The saturation field of the periodic Anderson model on the chain

Spin-½ electrons move on an infinite one-dimensional lattice. Each site i also has a second orbital, labelled i′. The bonds are j–(j+1). Each site has two bonds.

  H = −Σ_bonds t T_ij + Σ_sites [U₂ d_i′ + ε′ n_i′ − v T_ii′],

with T_ij = Σ_σ (c†_iσ c_jσ + h.c.), n_i = n_i↑ + n_i↓ and d_i = n_i↑ n_i↓. Here t = 1, U₂ = 4, ε′ = −2 and v = 2. There are n = 2 electrons per site. A field adds −ω times the total Sᶻ. What is the least ω = ω_c at which the state with all spins up is a ground state?

Bounds are rounded outwards (lower ones down, upper ones up), and Lanczos's values of Δ up. Percentages come from the printed bounds.

A lower bound on ω_c. The polarized state cannot hop, and is an eigenstate of H with energy −2 per site. If one flipped spin changes H by Δ, a dilute gas of them wins for ω < −Δ. Apply 3 S⁻_i − S⁻_i′, summed over the cells R with phase exp(ikR) at k = π. Lanczos's recursion from this state has the diagonal elements 0, 1.28, 8173/10900, ≈2.5131, ≈−0.37790 and squared couplings 20, 11.1616, ≈12.468, ≈13.649. Numbers marked ≈ are rounded from exact fractions, which the later steps use. Two vectors give Δ = 0.64 − √(0.4096 + 20) ≤ −3.8776, and further ones −4.8440, −5.1764 and −5.4000.
A larger basis has every configuration, up to translation, that H reaches in a few steps from a flip within one site. With 98 of them, the lowest Δ is about −3.292 at k = 0, −3.491 at π/6, −4.052 at π/3, −4.685 at π/2, −5.200 at 2π/3, −5.531 at 5π/6 and −5.645 at π. At k = π the proved bounds are:
steps | configurations | ω_c is at least
1 | 10 | 4.6877
2 | 18 | 5.2374
3 | 26 | 5.4308
4 | 34 | 5.5190
6 | 50 | 5.5938
9 | 74 | 5.6316
12 | 98 | 5.6454
The flip can also fall apart. A hole at k = π changes H by at most −2.8284, and a distant down electron at k = 0 by at most −2.8284, so ω_c ≥ 5.6568, which is better.

An upper bound. Spread the terms of one cell of H − ωSᶻ over equivalent places in a cluster operator h. The whole is then a positive sum of symmetric copies of h, so if all spins up is lowest in each, it is an exact ground state. The table has the least ω for which this was proved, with each type of term's total shared equally and with the shares optimized.
row | sites | bonds | equal weights | optimized | excess over 5.6568 | seconds
(a) | 0 1 | 1 | 5.734 | 5.734 | 1.4% | <0.1
(b) | 0 1 2 | 2 | 5.918 | 5.710 | 0.94% | 0.5
(c) | 0 1 2 3 | 3 | 5.969 | 5.697 | 0.71% | 14

Row (a), with sites numbered from 1 as listed, has bonds 12. At ω = 5.74, take
  h = −2(T_11′ + T_22′)/2 − T_12 + 4(d_1′ + d_2′)/2 − 2(n_1′ + n_2′)/2 − 5.74(Sᶻ_1 + Sᶻ_2)/2 − 5.74(Sᶻ_1′ + Sᶻ_2′)/2.
All spins up has −7.74. With Sᶻ lower by ½, 1, 3/2, … the lowest levels exceed that by about 0.02, 0.003, 1.28, 2.11, 4.15, 5.74, 8.63, 11.48. So ω_c ≤ 5.74. The table's 5.734 has a separate certificate, not shown, with less rounded coefficients.

Row (b) has bonds 12 23. At ω = 5.71, take
  h = −0.882(T_11′ + T_33′)/2 − 1.118 T_22′ − (T_12 + T_23)/2 + 1.742(d_1′ + d_3′)/2 + 2.258 d_2′ − 0.871(n_1′ + n_3′)/2 − 1.129 n_2′ − 2.743(Sᶻ_1 + Sᶻ_3)/2 − 2.967 Sᶻ_2 − 2.527(Sᶻ_1′ + Sᶻ_3′)/2 − 3.183 Sᶻ_2′.
All spins up has −7.71. The levels exceed that by about 0.009, 0.0003, 0.37, 0.65, 1.40, 1.96, 2.98, 3.94, 5.24, 6.34, 9.00, 11.42. So ω_c ≤ 5.71.

Row (c) is best, and equal weights reach only 5.734. Result: 5.6568 ≤ ω_c ≤ 5.697. So no larger complex can lie more than 0.0402 per flip below the best of the trial states. The upper bound comes from row (c), by a separate certificate that is not shown.